A rational local energy for a Morse-like well

(a) A particle on the line has H = −d²/dx² + V with V = (1/2)e^(−3x) − 16e^(−x) (ħ²/2m = 1). E₀ is its lowest energy. Bound E₀ by Barta's inequality, with a polynomial factor in the positive function, and by a trial state.
(b) As in (a), with V = e^(−3x) − 16e^(−x).
(c) As in (a), with V = 2e^(−3x) − 16e^(−x).

Bounds are rounded outwards (lower ones down, upper ones up). Gaps and percentages come from the rounded numbers as printed.

(a) Put y = e^(−x) > 0, so that y′ = −y and V = y³/2 − 16y.

If ψ > 0 and U = Hψ/ψ, the energy of any gψ is ∫ψ²(g′² + Ug²), so E₀ ≥ inf U.

Take ψ = φ = y^(21/4) e^(−7y/4). Then
  ψ′/φ = 7y/4 − 21/4
  ψ″/φ = 49y²/16 − 161y/8 + 441/16
  U = y³/2 − 49y²/16 + 33y/8 − 441/16
  U + 235/8 = y³/2 − 49y²/16 + 33y/8 + 29/16 = (y − 13/4)²(y/2 + 23/144) + (1/36)(y − 17/8)² ≥ 0
so E₀ ≥ −235/8 > −29.38.

Take ψ = (1 + 5y/4)φ with φ = y^(21/4) e^(−2y). Then
  ψ′/φ = 5y²/2 − 93y/16 − 21/4
  ψ″/φ = 5y³ − 119y²/4 + 1653y/64 + 441/16
  U = (5y⁴/8 − 9y³/2 + 39y²/4 − 2677y/64 − 441/16)/(1 + 5y/4)
  (5y + 4)(U + 115/4) = 5y⁴/2 − 18y³ + 39y² − 377y/16 + 19/4 = (5/2)(y² − 18y/5 + 5/4)² + (7/20)(y − 85/56)² + 67/1792 ≥ 0
so E₀ ≥ −115/4 = −28.75.

Upper bound. The mean energy of any trial state is at least E₀. Take ψ = φ = y^(19/3) e^(−13y/6), so that ψ′/φ = 13y/6 − 19/3. Averaging over the normalized φ², ⟨yⁿ⁺¹⟩/⟨yⁿ⟩ = (3n + 38)/13, so ⟨y⟩ = 38/13, ⟨y²⟩ = 1558/169 and ⟨y³⟩ = 68552/2197. Then
  kinetic = ⟨169y²/36 − 247y/9 + 361/9⟩ = 779/18 − 722/9 + 361/9 = 19/6
  potential = ⟨y³/2 − 16y⟩ = 34276/2197 − 608/13 = −68476/2197
and E₀ ≤ 19/6 − 68476/2197 < −28.00.

So −28.75 ≤ E₀ ≤ −28.00, a gap of 11% of the zero-point energy (6.82). Numerically (uncertified) E₀ ≈ −28.014. On the same scale the lower bounds −29.38 and −28.75 miss it by 20% and 11%, and the upper by 0.21%.

(b) Put y = e^(−x) > 0, so that y′ = −y and V = y³ − 16y.

Take ψ = φ = y^(22/5) e^(−11y/5). Then
  ψ′/φ = 11y/5 − 22/5
  ψ″/φ = 121y²/25 − 539y/25 + 484/25
  U = y³ − 121y²/25 + 139y/25 − 484/25
  U + 161/8 = y³ − 121y²/25 + 139y/25 + 153/200 = y(y − 5/2)² + (4/25)(y − 69/32)² + 27/1280 ≥ 0
so E₀ ≥ −161/8 = −20.125.

Take ψ = (1 + 2y)φ with φ = y^(21/5) e^(−12y/5). Then
  ψ′/φ = 24y²/5 − 8y − 21/5
  ψ″/φ = 288y³/25 − 1224y²/25 + 788y/25 + 441/25
  U = (2y⁴ − 263y³/25 + 424y²/25 − 1188y/25 − 441/25)/(1 + 2y)
  (2y + 1)(U + 488/25) = 2y⁴ − 263y³/25 + 424y²/25 − 212y/25 + 47/25 = 2(y² − 263y/100 + 3/4)² + (631/5000)(y − 1475/631)² + 1032/15775 ≥ 0
so E₀ ≥ −488/25 = −19.52.

Take ψ = (1 + y/6 + 5y²/6)φ with φ = y^(13/3) e^(−17y/6). Then
  ψ′/φ = 85y³/36 − 173y²/36 + 35y/18 − 13/3
  ψ″/φ = 1445y⁴/216 − 2227y³/72 + 647y²/18 − 1223y/54 + 169/9
  U = (5y⁵/6 − 1409y⁴/216 + 1339y³/72 − 695y²/18 + 359y/54 − 169/9)/(1 + y/6 + 5y²/6)
  (5y² + y + 6)(U + 229/12) = 5y⁵ − 1409y⁴/36 + 1339y³/12 − 545y²/4 + 2123y/36 + 11/6 = (y − 7/5)²[5y(y − 51/20)² + (13/36)(y − 8/5)² + 3y/80 + 1/450] + 38y/1125 + 32/1875 ≥ 0
so E₀ ≥ −229/12 > −19.084.

Upper bound. Take ψ = φ = y^(16/3) e^(−8y/3), so that ψ′/φ = 8y/3 − 16/3. Averaging over the normalized φ², ⟨yⁿ⁺¹⟩/⟨yⁿ⟩ = (3n + 32)/16, so ⟨y⟩ = 2, ⟨y²⟩ = 35/8 and ⟨y³⟩ = 665/64. Then
  kinetic = ⟨64y²/9 − 256y/9 + 256/9⟩ = 280/9 − 512/9 + 256/9 = 8/3
  potential = ⟨y³ − 16y⟩ = 665/64 − 32 = −1383/64
and E₀ ≤ 8/3 − 1383/64 = −3637/192 < −18.942.

So −19.084 ≤ E₀ ≤ −18.942, a gap of 2.5% of the zero-point energy (5.67). Numerically (uncertified) E₀ ≈ −18.9598. On the same scale the lower bounds −20.125, −19.520 and −19.084 miss it by 21%, 9.9% and 2.2%, and the upper by 0.31%.

(c) Put y = e^(−x) > 0, so that y′ = −y and V = 2y³ − 16y.

Take ψ = φ = y^(11/3) e^(−8y/3). Then
  ψ′/φ = 8y/3 − 11/3
  ψ″/φ = 64y²/9 − 200y/9 + 121/9
  U = 2y³ − 64y²/9 + 56y/9 − 121/9
  U + 41/3 = 2y³ − 64y²/9 + 56y/9 + 2/9 = 2y(y − 9/5)² + (4/45)(y − 29/20)² + 53/1500 ≥ 0
so E₀ ≥ −41/3 > −13.667.

Take ψ = (1 + 9y/4)φ with φ = y^(7/2) e^(−3y). Then
  ψ′/φ = 27y²/4 − 57y/8 − 7/2
  ψ″/φ = 81y³/4 − 117y²/2 + 345y/16 + 49/4
  U = (9y⁴/2 − 73y³/4 + 45y²/2 − 601y/16 − 49/4)/(1 + 9y/4)
  (9y + 4)(U + 79/6) = 18y⁴ − 73y³ + 90y² − 127y/4 + 11/3 = 18(y² − 73y/36 + 5/12)² + (71/72)(y − 48/71)² + 155/1704 ≥ 0
so E₀ ≥ −79/6 > −13.167.

Upper bound, from the last function. Averaging over the normalized φ², ⟨yⁿ⁺¹⟩/⟨yⁿ⟩ = (n + 7)/6, so ⟨y⟩ = 7/6, ⟨y²⟩ = 14/9, ⟨y³⟩ = 7/3, ⟨y⁴⟩ = 35/9 and ⟨y⁵⟩ = 385/54. Then
  norm = ⟨81y²/16 + 9y/2 + 1⟩ = 63/8 + 21/4 + 1 = 113/8
  kinetic = ⟨729y⁴/16 − 1539y³/16 + 225y²/64 + 399y/8 + 49/4⟩ = 2835/16 − 3591/16 + 175/32 + 931/16 + 49/4 = 917/32
  potential = ⟨81y⁵/8 + 9y⁴ − 79y³ − 72y² − 16y⟩ = 1155/16 + 35 − 553/3 − 112 − 56/3 = −3325/16
and E₀ ≤ (917/32 − 3325/16)/(113/8) = −5733/452 < −12.683.

So −13.167 ≤ E₀ ≤ −12.683, a gap of 10% of the zero-point energy (4.71). Numerically (uncertified) E₀ ≈ −12.7111. On the same scale the lower bounds −13.667 and −13.167 miss it by 20% and 9.7%, and the upper by 0.60%.